60 bosons on Haldane's sphere at 2l = 9 with V₀ and V₂ repulsion

N = 60 bosons share the 10 orbitals of one Landau level on a sphere, a finite shell with l = 9/2. That is one flux quantum below the value 2l = (1/5) N − 2 of the Read–Rezayi ν = 5 state. With n_m the number of pairs of angular momentum 2l − m (m even), and Haldane's pseudopotentials V_m as coefficients,
H = n₀ + 0.5 n₂.
Bound the ground-state energy E.

Bounds are rounded outwards (lower ones down, upper ones up), and the certificate's constant down. Gaps come from the printed numbers, and the shares of the excess are rounded to sum to 100%.

The 5 numbers n_m ≥ 0 sum to 1770. Spread evenly over the pair states they give 852.82, the mean energy of all 5.7×10¹⁰ states. The occupations 21 0 0 0 0 0 0 39 0 0 of the L_z orbitals give E ≤ 667.33. An unrestricted condensate (60 ms) gives E ≤ 675.56. Gaps to the best upper bound are given as shares of the 185.49 gained below that mean.

Minimizing ⟨H⟩ over mean n_m, under conditions that every state obeys, bounds E from below. The rank-k density multipole has the square G_k = 60 + 2 Σ R_k(m) n_m ≥ 0, where the 6j symbol in R_k(m) = 10(−1)^m{9/2 9/2 9−m; 9/2 9/2 k} makes it a polynomial in x = (9 − m)(10 − m)/49.5 − 1: R₁ = x, R₂ = (99 x² + 2 x − 33)/64.
With G₁ alone, the minimum 550.50 has n₀ = 550.5 and n₄ = 1219.5, where R₁ ≈ 0.818, −0.394 and G₁ = 0. Dually, with rounded multipliers, every V_m ≥ 0.3250 + 0.8250 R₁, and Σ R_k n_m ≥ −30, so E ≥ 1770·0.3250 − 30·0.8250 ≥ 550.50.
With G₁ and G₂ alone, the minimum 556.73 has n₀ ≈ 556.74, n₄ ≈ 1199.89 and n₈ ≈ 13.37, where R₂ ≈ 0.545, −0.288, 0.879 and G₁ = G₂ = 0. Dually, again with rounded multipliers, every V_m ≥ 0.3300 + 0.6188 R₁ + 0.3000 R₂, so E ≥ 1770·0.3300 − 30·0.9188 ≥ 556.53.
With G₁, …, G₅ alone, the minimum 639.89 has n₀ ≈ 478.76, n₂ ≈ 322.26, n₄ ≈ 742.62 and n₆ ≈ 226.36, where R₅ ≈ 0.042, 0.438, −0.395, 0.451 and G₁ = G₂ = G₅ = 0.
Each row gives the bound, and the multipole that its minimum violates most, both from unrounded n_m.
conditions | E ≥ | gap | worst multipole | time
G_k, k ≤ 1 | 550.50 | 63% | G₅ = −857 | <1 ms
G_k, k ≤ 2 | 556.73 | 60% | G₅ = −852 | <1 ms
G_k, k ≤ 3 | 556.73 | 60% | G₅ = −852 | <1 ms
G_k, k ≤ 4 | 556.73 | 60% | G₅ = −852 | <1 ms
G_k, k ≤ 5 | 639.89 | 15% | all ≥ 0 | <1 ms

A rounded certificate for the full linear program subtracts
0.336 G₁ + 0.057 G₂ + 0.101 G₅
from H, leaving the constant −29.640000 and pair energies ≥ 0.377356. So E ≥ 1770·0.377356 − 29.640000 ≥ 638.28. The best trial state's excess of 29.05 over that sits, by unrounded values, in G₁ (38%), G₂ (32%), G₅ (24%) and n₀ (4%), with the other 2% in smaller terms. The unrounded certificate, which isn't printed, proves the stronger 639.89.

In all, 639.89 ≤ E ≤ 667.33, with the lower bound from the unrounded certificate.

The mean n_m at each optimum, and the structure factor from all the unrounded n_m (uncertified):
m | x | spread evenly | linear program | best trial
0 | 0.82 | 611.45 | 478.76 | 525.69
2 | 0.13 | 482.73 | 322.26 | 283.28
4 | −0.39 | 354.00 | 742.62 | 680.40
6 | −0.76 | 225.27 | 226.36 | 280.64
8 | −0.96 | 96.55 | 0 | 0
G_k/60 for k = 1, …, 9, linear program: 0, 0, 14.75, 2.24, 0, 5.85, 11.04, 10.81, 4.27.
Best trial: 0.56, 2.71, 14.78, 1.41, 1.13, 4.91, 9.52, 11.18, 4.72.

Adding ⟨H⟩ ≤ 667.33 and extremizing each quantity proves that every ground state has 439.49 ≤ ⟨n₀⟩ ≤ 592.76, 149.15 ≤ ⟨n₂⟩ ≤ 455.67, 517.92 ≤ ⟨G₃⟩ ≤ 1004.15 and G₁ ≤ 81.6. As L(L + 1) = 24.75 G₁, its angular momentum is L ≤ 44, out of a possible 270.